Bound states of a waveguide junction with four leads

← A · ↑
· B C D
· ↓ · ↓

The lettered columns are 5, 5 and 5 wide, and the rows, from the top, 3 and 5 high. Each arrow continues its row or column to infinity. With hard walls, bound the eigenvalues λₙ of −∇² below the continuum.

Bounds are rounded outwards (lower ones down, upper ones up). Gaps and binding energies come from the printed numbers.

The leads are 3 and 5 wide, so the continuum's edge is π²/25 = 0.3947842. Cutting off the leads and separating these pieces, with Neumann conditions on all sides that aren't entirely wall, can only lower any level that lies below the edge:

piece | size | hard on | levels/π²
A | 5×3 | right, top | (1/10)² + (1/6)² = 17/450; too high: (3/10)² + (1/6)² = 53/450
BCD | 15×5 | left, right | (1/15)² + 0 = 1/225; (2/15)² + 0 = 4/225; too high: (1/5)² + 0 = 1/25

With three values below 1/25, at most three levels lie there. Hard walls around BCD give 2/45, too high to show binding.

Cut each lead off. A hard wall at the cut raises the levels. A Robin wall with the coefficient κ = √(t − ε), where t is that lead's threshold, can only lower any level that lies below the energy ε. With ε at the edge, finite elements (Lehmann–Goerisch from below, Ritz from above) bracket the count:

lead kept, in widths | Robin levels ≥ | hard levels ≤ | count | time
0 | 0.2433, 0.2906, 0.5946 | 0.3870, 0.5036 | 1 to 2 | 0.2 s
1/2 | 0.2959, 0.3251, 0.4820 | 0.3221, 0.3630, 0.6114 | 2 | 0.3 s
3/2 | 0.3067, 0.3367, 0.4178 | 0.3081, 0.3399, 0.4876 | 2 | 0.2 s

Putting ε at each level gives the lower bounds below, and trial tails that decay at the rate κ give the upper ones. Binding is the edge minus the upper bound.

n | widest lead's κ | lower | upper | binding/edge | gap/binding
1 | 0.2955 | 0.307366 | 0.307390 | 22.1% | 0.027%
2 | 0.2377 | 0.338227 | 0.338233 | 14.3% | 0.011%

So exactly two levels lie below the edge. The maps give the trial probabilities in percent (uncertified), with the sign of ψ, or ± where both signs matter.

n = 1, with 16% in the leads:
 2  ·  ·
25 22 35

n = 2, with 23% in the leads:
 +4   ·   ·
+39  ±7 −27